Smearing bounds for a quantum plasma of two species

Point charges Z fill space on a rigid background of charge density −3/(4πr_s³), with Coulomb forces, in Hartree units. We bound the ground-state energy per particle, ε, at r_s = 0.08, 0.5, 1.5 and 10.

Species | Fixed share | Z | Mass | Statistics
A | 0.2 | 4 | 1 | Bose
B | 0.8 | 5 | 4 | Fermi, four flavours

Bounds are rounded outwards (lower ones down, upper ones up) unless marked ≈, and each species' trial energy is rounded up. Gaps come from the printed numbers.

Following Lieb and Narnhofer, smear each charge over a radius R, with a share Q(y) of it within yR. By Newton's theorem that lowers the repulsion, and with the self-energies Z²α/R added the electrostatic energy is positive. Here α = (1 + ∫₀¹Q²/y² dy)/2. The background costs ZβR²/(2r_s³) more, with β = ∫₀¹y² dQ. The best R = r_s∛(Zα/β) bounds the potential energy by −cZ^(5/3)/r_s, where c = (3/2)∛(α²β).

(a) The density ∝ (1 + y³)(1 − y) has Q = (28/9)y³ − (7/3)y⁴ + (14/9)y⁶ − (4/3)y⁷, so Q²/y² = (784/81)y⁴ − (392/27)y⁵ + (49/9)y⁶ + (784/81)y⁷ − (140/9)y⁸ + (56/9)y⁹ + (196/81)y¹⁰ − (112/27)y¹¹ + (16/9)y¹². Then 2α = 1 + 784/405 − 196/81 + 7/9 + 98/81 − 140/81 + 28/45 + 196/891 − 28/81 + 16/117 = 81578/57915, and β = 28/15 − 14/9 + 7/6 − 28/27 = 119/270. So ∛(α/β) = 1.169 and c ≤ 0.9037.

(b) The density ∝ (1 + y³)(1 − y⁴)/y has Q = (45/38)y² + (9/19)y⁵ − (15/38)y⁶ − (5/19)y⁹, so Q²/y² = (2025/1444)y² + (405/361)y⁵ − (675/722)y⁶ + (81/361)y⁸ − (360/361)y⁹ + (225/1444)y¹⁰ − (90/361)y¹² + (75/361)y¹³ + (25/361)y¹⁶. Then 2α = 1 + 675/1444 + 135/722 − 675/5054 + 9/361 − 36/361 + 225/15884 − 90/4693 + 75/5054 + 25/6137 = 8968878/6143137, and β = 45/76 + 45/133 − 45/152 − 45/209 = 4905/11704. So ∛(α/β) = 1.203 and c ≤ 0.9101.

(c) The density ∝ (1 + 3y²)(1 − y²)²/y has Q = (12/7)y² + (6/7)y⁴ − (20/7)y⁶ + (9/7)y⁸, so Q²/y² = (144/49)y² + (144/49)y⁴ − (444/49)y⁶ − (24/49)y⁸ + (508/49)y¹⁰ − (360/49)y¹² + (81/49)y¹⁴. Then 2α = 1 + 48/49 + 144/245 − 444/343 − 8/147 + 508/539 − 360/637 + 27/245 = 1255168/735735, and β = 6/7 + 4/7 − 15/7 + 36/35 = 11/35. So ∛(α/β) = 1.395 and c ≤ 0.9173.

The uniform ball has α = β = 3/5 and c = 9/10, the best of these. Here ⟨Z^(5/3)⟩ = 0.2 × 10.079 + 0.8 × 14.620 = 13.712, which one radius for all would raise to ∛(⟨Z²⟩²⟨Z⟩) = ∛(23.2² × 4.8) = 13.722. Ideal Fermi seas bound the kinetic energy by (0.8 × 0.052702)/r_s² ≈ 0.042162/r_s². From above, fermions take the best of a Fermi sea, a polarized one and a polarized determinant of Gaussians on a bcc lattice while bosons take a Bogoliubov state or a bcc crystal of Gaussians. The species are either mixed but independent, or apart in neutral domains, and the table has each one's energy per particle.

r_s | 0.08 | 0.5 | 1.5 | 10
ε ≥, uniform balls of one radius | −147.8 | −24.54 | −8.215 | −1.235
ε ≥, (a) | −148.4 | −24.62 | −8.243 | −1.239
ε ≥, (b) | −149.5 | −24.79 | −8.301 | −1.248
ε ≥, (c) | −150.7 | −24.99 | −8.367 | −1.258
ε ≥, uniform balls with R ∝ ∛Z | −147.7 | −24.52 | −8.209 | −1.234
A mixed | −22.7 (Bogoliubov) | −6.47 (crystal) | −2.645 (crystal) | −0.458 (crystal)
B mixed | −86.7 (crystal) | −20.32 (crystal) | −7.383 (crystal) | −1.184 (crystal)
ε ≤, mixed | −73.9 | −17.55 | −6.435 | −1.038
A apart | −39.7 (Bogoliubov) | −9.58 (crystal) | −4.384 (crystal) | −0.808 (crystal)
B apart | −89.8 (crystal) | −21.45 (crystal) | −7.819 (crystal) | −1.256 (crystal)
ε ≤, apart | −79.7 | −19.07 | −7.132 | −1.166
best gap/(0.9⟨Z^(5/3)⟩/r_s) | 44% | 22% | 13% | 5.5%